A sum of squares for the transverse-field Ising model on an infinite stub chain

Each site has a spin ½ with Pauli matrices X, Y, Z, and a string is a product of these. H is the sum of h over all shifts of the site numbers by multiples of 3. Enclose the ground-state energy per cell, e₀, for
  (a) h = Z₁Z₂ + Z₁Z₃ + Z₃Z₄ − X₁ − X₂ − X₃
  (b) h = −Z₁Z₂ − 2Z₁Z₃ − 2Z₃Z₄ − 4X₁ − X₂ − X₃
  (c) h = −2Z₁Z₂ − 2Z₁Z₃ − 2Z₃Z₄ − 3X₁ − 3X₂ − 3X₃

Bounds are rounded outwards (lower ones down, upper ones up). Unless stated otherwise, percentages come from the rounded numbers as printed.

(a) Giving each term its own lowest eigenvalue, e₀ ≥ −6. The aim is to write the energy as a constant plus squares A†A, whose means cannot be negative. H is unchanged by shifts. Average the ground state over them, and write ≃ between operators that then have equal means. In A†A, two strings with real coefficients leave a cross term only if they commute, and a relative factor i reverses that. Take
  A₁ = 4 + 8Z₁Z₃ + X₄ − 5iZ₁Y₃ + 3Z₁Z₄
    A₁†A₁ = 115 + 64Z₁Z₃ + 8X₄ + 24Z₁Z₄ + 16Z₁Z₃X₄ − 80X₃ + 48Z₃Z₄ ≃ 115 + 64Z₁Z₃ + 8X₁ + 24Z₁Z₄ + 16Z₁Z₃X₄ − 80X₃ + 48Z₃Z₄
  A₂ = 5 + 4Z₁Z₂ − 4X₂ − iY₁Z₂
    A₂†A₂ = 58 + 40Z₁Z₂ − 40X₂ − 8X₁ + 8Y₁Y₂
  A₃ = 3 − 4X₄ + 2iZ₃Y₄ + iZ₄Y₅ − 2Z₁Z₄
    A₃†A₃ = 34 − 24X₄ − 12Z₁Z₄ + 16Z₃Z₄ − 8Y₄Y₅ − 8Z₁Z₃X₄ ≃ 34 − 24X₁ − 12Z₁Z₄ + 16Z₃Z₄ − 8Y₁Y₂ − 8Z₁Z₃X₄
  A₄ = 4 + 2Z₁Z₃ − 3X₁
    A₄² = 29 + 16Z₁Z₃ − 24X₁
Let W = A₁†A₁ + 2A₂†A₂ + 2A₃†A₃ + A₄², and compare it with the energy term by term:
operator | coefficient in W | in 80h
Z₁Z₂ | 2·40 = 80 | 80
Z₁Z₃ | 64 + 16 = 80 | 80
Z₃Z₄ | 48 + 2·16 = 80 | 80
X₁ | 8 + 2·(−8) + 2·(−24) − 24 = −80 | −80
X₂ | 2·(−40) = −80 | −80
X₃ | −80 | −80
Z₁Z₄ | 24 + 2·(−12) = 0 | 0
Z₁Z₃X₄ | 16 + 2·(−8) = 0 | 0
Y₁Y₂ | 2·8 + 2·(−8) = 0 | 0
1 | 115 + 2·58 + 2·34 + 29 = 328 | 0
So 80h ≃ W − 328. As ⟨W⟩ ≥ 0, e₀ ≥ −41/10 = −4.1.

For an upper bound, take these blocks side by side (unnormalized, with Z = 1 on ↑), repeated every three sites:
  |↑⟩ + 5|↓⟩ on site 1, with ⟨X₁⟩ = 5/13, ⟨Z₁⟩ = −12/13
  2|↑⟩ + |↓⟩ on site 2, with ⟨X₂⟩ = 4/5, ⟨Z₂⟩ = 3/5
  4|↑⟩ + |↓⟩ on site 3, with ⟨X₃⟩ = 8/17, ⟨Z₃⟩ = 15/17
A term's mean is the product of its parts' means in the blocks. This gives ⟨h⟩ = (−12/13)·(3/5) + (−12/13)·(15/17) + (15/17)·(−12/13) − 5/13 − 4/5 − 8/17 = −4241/1105 ≤ −3.8380.

Hence −4.1 ≤ e₀ ≤ −3.8380, a gap of 6.8% of the trial energy's depth below the spectrum's mean (at 0). A ring of 12 sites gives −3.892 (uncertified). Of the unrounded lower bound's slack in that ring, in shares rounded to add up, the squares in turn hold 24%, 5%, 38%, 33%.

(b) Term by term, e₀ ≥ −11. Average as before. Take
  A₁ = 5 − 2Z₄Z₅ − 4X₅ − Z₃Z₅
    A₁² = 46 − 20Z₄Z₅ − 40X₅ − 10Z₃Z₅ + 4Z₃Z₄ ≃ 46 − 20Z₁Z₂ − 40X₂ − 10Z₃Z₅ + 4Z₃Z₄
  A₂ = 2 − 3X₃ − iY₁Z₃ − 2iY₃Z₄
    A₂†A₂ = 18 − 12X₃ + 6Y₁Y₃ − 12Z₃Z₄
  A₃ = 6 − 3Z₃Z₄ − Z₄Z₅ − 5X₄
    A₃² = 71 − 36Z₃Z₄ − 12Z₄Z₅ − 60X₄ + 6Z₃Z₅ ≃ 71 − 36Z₃Z₄ − 12Z₁Z₂ − 60X₁ + 6Z₃Z₅
  A₄ = 5Z₁ − 4Z₃ − 3iY₁ + iY₃
    A₄†A₄ = 51 − 40Z₁Z₃ − 30X₁ − 8X₃ − 6Y₁Y₃
Let W = 3A₁² + 6A₂†A₂ + 5A₃² + 6A₄†A₄:
operator | in W | in 120h
Z₁Z₂ | 3·(−20) + 5·(−12) = −120 | −120
Z₁Z₃ | 6·(−40) = −240 | −240
Z₃Z₄ | 3·4 + 6·(−12) + 5·(−36) = −240 | −240
X₁ | 5·(−60) + 6·(−30) = −480 | −480
X₂ | 3·(−40) = −120 | −120
X₃ | 6·(−12) + 6·(−8) = −120 | −120
Z₃Z₅ | 3·(−10) + 5·6 = 0 | 0
Y₁Y₃ | 6·6 + 6·(−6) = 0 | 0
1 | 3·46 + 6·18 + 5·71 + 6·51 = 907 | 0
So 120h ≃ W − 907. Thus e₀ ≥ −907/120 ≥ −7.5584.

For an upper bound, take these blocks side by side, repeated every three sites:
  2|↑⟩ + 5|↓⟩ on site 1, with ⟨X₁⟩ = 20/29, ⟨Z₁⟩ = −21/29
  |↑⟩ + 2|↓⟩ on site 2, with ⟨X₂⟩ = 4/5, ⟨Z₂⟩ = −3/5
  |↑⟩ + 6|↓⟩ on site 3, with ⟨X₃⟩ = 12/37, ⟨Z₃⟩ = −35/37
This gives ⟨h⟩ = −(−21/29)·(−3/5) − 2·(−21/29)·(−35/37) − 2·(−35/37)·(−21/29) − 4·(20/29) − 4/5 − 12/37 ≤ −7.0574.

Hence −7.5584 ≤ e₀ ≤ −7.0574, a gap of 7.1% of the trial energy's depth below the spectrum's mean (at 0). A ring of 12 sites gives −7.155. The squares hold 8%, 45%, 31%, 16%.

(c) Term by term, e₀ ≥ −15. Average as before. Take
  A₁ = 2Z₄Z₅ − X₅ − 2iY₄Z₅ − Z₃Z₅
    A₁†A₁ = 10 − 8X₄ − 4Z₃Z₄ + 4Y₄Y₅ ≃ 10 − 8X₁ − 4Z₃Z₄ + 4Y₁Y₂
  A₂ = 4 − Z₁Z₃ − 2Z₃Z₄ − 3X₃
    A₂² = 30 − 8Z₁Z₃ − 16Z₃Z₄ − 24X₃ + 4Z₁Z₄
  A₃ = 4 − 2Z₁Z₃ − 4X₁ − iZ₁Y₂ − Z₁Z₄
    A₃†A₃ = 38 − 16Z₁Z₃ − 32X₁ − 8Z₁Z₄ + 4Z₃Z₄ + 8Y₁Y₂
  A₄ = 2Z₁ − 4Z₂ − iY₁ + 3iY₂
    A₄†A₄ = 30 − 16Z₁Z₂ − 4X₁ − 24X₂ − 6Y₁Y₂
Let W = A₁†A₁ + 2A₂² + A₃†A₃ + 2A₄†A₄:
operator | in W | in 16h
Z₁Z₂ | 2·(−16) = −32 | −32
Z₁Z₃ | 2·(−8) − 16 = −32 | −32
Z₃Z₄ | −4 + 2·(−16) + 4 = −32 | −32
X₁ | −8 − 32 + 2·(−4) = −48 | −48
X₂ | 2·(−24) = −48 | −48
X₃ | 2·(−24) = −48 | −48
Y₁Y₂ | 4 + 8 + 2·(−6) = 0 | 0
Z₁Z₄ | 2·4 − 8 = 0 | 0
1 | 10 + 2·30 + 38 + 2·30 = 168 | 0
So 16h ≃ W − 168. Thus e₀ ≥ −21/2 = −10.5.

For an upper bound, start from the state with X₁ = X₂ = X₃ = 1, repeated every three sites. With c = cos θ and s = sin θ, U = exp(iθG/2) has U†PU = cP + i·sPG if P anticommutes with G. Apply U, with all its repeats, in turn for
  G = Z₃Y₄, c₁ = 24/25, s₁ = 7/25
  G = Z₁Y₂, c₂ = 24/25, s₂ = 7/25
  G = Z₁Y₃, c₃ = 24/25, s₃ = 7/25
Only products of the fixed strings have nonzero means in the starting state, so ⟨Z₁Z₂⟩ = s₂ = 7/25, ⟨Z₁Z₃⟩ = c₁s₃ = 168/625, ⟨Z₃Z₄⟩ = s₁c₃ = 168/625, ⟨X₁⟩ = c₁c₂c₃ = 13824/15625, ⟨X₂⟩ = c₂ = 24/25, ⟨X₃⟩ = c₁c₃ = 576/625. This gives ⟨h⟩ = −2·(7/25) − 2·(168/625) − 2·(168/625) − 3·(13824/15625) − 3·(24/25) − 3·(576/625) ≤ −9.9342.

Hence −10.5 ≤ e₀ ≤ −9.9342, a gap of 5.7% of the trial energy's depth below the spectrum's mean (at 0). A ring of 12 sites gives −10.061. The squares hold 13%, 30%, 48%, 9%.